Four estimates tested against bounds for two electrons on a Möbius ladder of four rungs

The bonds ⟨ij⟩ are 1–2, 1–5, 1–8, 2–3, 2–6, 3–4, 3–7, 4–5, 4–8, 5–6, 6–7, 7–8. An up and a down electron hop with amplitude −t, and have energy U on the same site and V on bonded sites. On which side of the lowest eigenvalue E₀ do the usual estimates from three moments of a state φ fall?
  (a) t = 3; U = 2; V = −1; φ is built from a configuration of lowest energy
  (b) t = 1 on 1–5, 2–6, 3–7, 4–8 and 2 elsewhere; U = −4; V = −2; φ is built from a configuration of lowest energy
  (c) t = 1; U = 6; V = 1; φ is built from a configuration of lowest energy

Bounds are rounded outwards (lower ones down, upper ones up), while estimates and Ritz values are rounded to the nearest. Percentages come from the rounded numbers as printed.

(a) Let ψ depend on the particles' sites, in the order named. No off-diagonal element is positive, so by Perron–Frobenius some ground state is nonnegative and has every symmetry. Up to the site permutations (1 2 3 4 5 6 7 8) and (1 3)(4 8)(5 7), and exchanging the electrons, the amplitudes (with their weights) are ψ₁ on [1,1] (8), ψ₂ on [1,2] (16), ψ₃ on [1,3] (16), ψ₄ on [1,4] (16), ψ₅ on [1,5] (8). The weight w counts the configurations that share an amplitude. H is symmetric for the squared norm Σ wψ², and ⟨H⟩ = Σ wψ(Hψ)/Σ wψ². On the amplitudes, H acts as
  (Hψ)₁ = 2ψ₁ − 12ψ₂ − 6ψ₅
  (Hψ)₂ = −6ψ₁ − ψ₂ − 6ψ₃ − 6ψ₄
  (Hψ)₃ = −6ψ₂ − 6ψ₃ − 6ψ₄
  (Hψ)₄ = −6ψ₂ − 6ψ₃ − 6ψ₅
  (Hψ)₅ = −6ψ₁ − 12ψ₄ − ψ₅

φ = (0, 1, 0, 0, 0) has Hφ = (−12, −1, −6, −6, 0) and H²φ = (−12, 145, 78, 42, 144). Its means of H, H² and H³ are −16/16, 2320/16, −12688/16, so its energy is η = −1, with variance σ² = 144 and third central moment κ = −360. In the span of φ and Hφ, the Ritz values are η + y ± √(y² + σ²) with y = κ/(2σ²), here −9/4 ± √(25/16 + 144) ≈ −14.315, 9.815, and φ's squared overlap with the lower state is p = [1 + y/√(y² + σ²)]/2 ≈ 0.448.

For any positive ψ, the lowest level is a weighted average of the entry-by-entry ratios Hψ/ψ, as the overlap of ψ with that nonnegative ground state shows. So the least ratio is a lower bound (Barta), while ⟨H⟩ is an upper bound. ψ = (54, 60, 59, 59, 60) gives Hψ = (−972, −1092, −1068, −1074, −1092), with ratios of about −18, −18.2, −18.10, −18.20, −18.2. The least gives E₀ ≥ −1074/59 ≥ −18.2034, and ⟨H⟩ = (−419904 − 1048320 − 1008192 − 1013856 − 524160)/(23328 + 57600 + 55696 + 55696 + 28800) ≤ −18.1549.

Hence −18.2034 ≤ E₀ ≤ −18.1549, a gap of 0.28% of the trial energy's depth below the best unsymmetrized configuration (at −1). Numerically (uncertified) E₀ ≈ −18.1552, so the lower bound has over 99% of the slack.

Set against that enclosure, the estimates from φ (with the Ritz values and p unrounded) are
  Weinstein, η − σ: −13.000, above E₀
  Temple, η − σ²/(β − η) with the upper Ritz value for β: −14.315, above E₀
  Davidson, which multiplies the lower Ritz value's gain on η by 2 − p: −21.662, below E₀
  connected moments, η − σ⁴/κ: 56.600, above E₀
Temple's formula has returned the lower Ritz value, an upper bound: it needs a β that is at most the second level. Weinstein's interval η ± σ always holds some level, but here not the lowest.

(b) Now
  (Hψ)₁ = −4ψ₁ − 8ψ₂ − 2ψ₅
  (Hψ)₂ = −4ψ₁ − 2ψ₂ − 4ψ₃ − 2ψ₄
  (Hψ)₃ = −4ψ₂ − 2ψ₃ − 4ψ₄
  (Hψ)₄ = −2ψ₂ − 4ψ₃ − 4ψ₅
  (Hψ)₅ = −2ψ₁ − 8ψ₄ − 2ψ₅

φ = (1, 0, 0, 0, 0) has Hφ = (−4, −4, 0, 0, −2) and H²φ = (52, 24, 16, 16, 12). Its means of H, H² and H³ are −32/8, 416/8, −3392/8, so η = −4, with σ² = 36 and κ = 72. The Ritz values are −3 ± √(1 + 36) ≈ −9.083, 3.083, and p ≈ 0.582.

ψ = (43, 33, 24, 24, 29) gives Hψ = (−494, −382, −276, −278, −336), with ratios of about −11.49, −11.58, −11.5, −11.58, −11.59. The least gives E₀ ≥ −336/29 ≥ −11.5863, and ⟨H⟩ = (−169936 − 201696 − 105984 − 106752 − 77952)/(14792 + 17424 + 9216 + 9216 + 6728) ≤ −11.5435.

Hence −11.5863 ≤ E₀ ≤ −11.5435, a gap of 0.57% of the trial energy's depth below the best unsymmetrized configuration (at −4). Numerically E₀ ≈ −11.5437, so the lower bound has over 99% of the slack.

Set against that enclosure, the estimates from φ (with the Ritz values and p unrounded) are
  Weinstein: −10.000, above E₀
  Temple: −9.083, above E₀
  Davidson: −11.206, above E₀
  connected moments: −22.000, below E₀

(c) Now
  (Hψ)₁ = 6ψ₁ − 4ψ₂ − 2ψ₅
  (Hψ)₂ = −2ψ₁ + ψ₂ − 2ψ₃ − 2ψ₄
  (Hψ)₃ = −2ψ₂ − 2ψ₃ − 2ψ₄
  (Hψ)₄ = −2ψ₂ − 2ψ₃ − 2ψ₅
  (Hψ)₅ = −2ψ₁ − 4ψ₄ + ψ₅

φ = (0, 0, 1, 0, 0) has Hφ = (0, −2, −2, −2, 0) and H²φ = (8, 6, 12, 8, 8). Its means of H, H² and H³ are −32/16, 192/16, −832/16, so η = −2, with σ² = 8 and κ = 4. The Ritz values are −7/4 ± √(1/16 + 8) ≈ −4.589, 1.089, and p ≈ 0.544.

ψ = (15, 28, 38, 35, 27) gives Hψ = (−76, −148, −202, −186, −143), with ratios of about −5.07, −5.29, −5.32, −5.31, −5.30. The least gives E₀ ≥ −101/19 ≥ −5.3158, and ⟨H⟩ = (−9120 − 66304 − 122816 − 104160 − 30888)/(1800 + 12544 + 23104 + 19600 + 5832) ≤ −5.3003.

Hence −5.3158 ≤ E₀ ≤ −5.3003, a gap of 0.29% of the trial energy's depth below the best unsymmetrized configuration (at 0). Numerically E₀ ≈ −5.3006, so the lower bound has 98% of the slack.

Set against that enclosure, the estimates from φ (with the Ritz values and p unrounded) are
  Weinstein: −4.828, above E₀
  Temple: −4.589, above E₀
  Davidson: −5.770, below E₀
  connected moments: −18.000, below E₀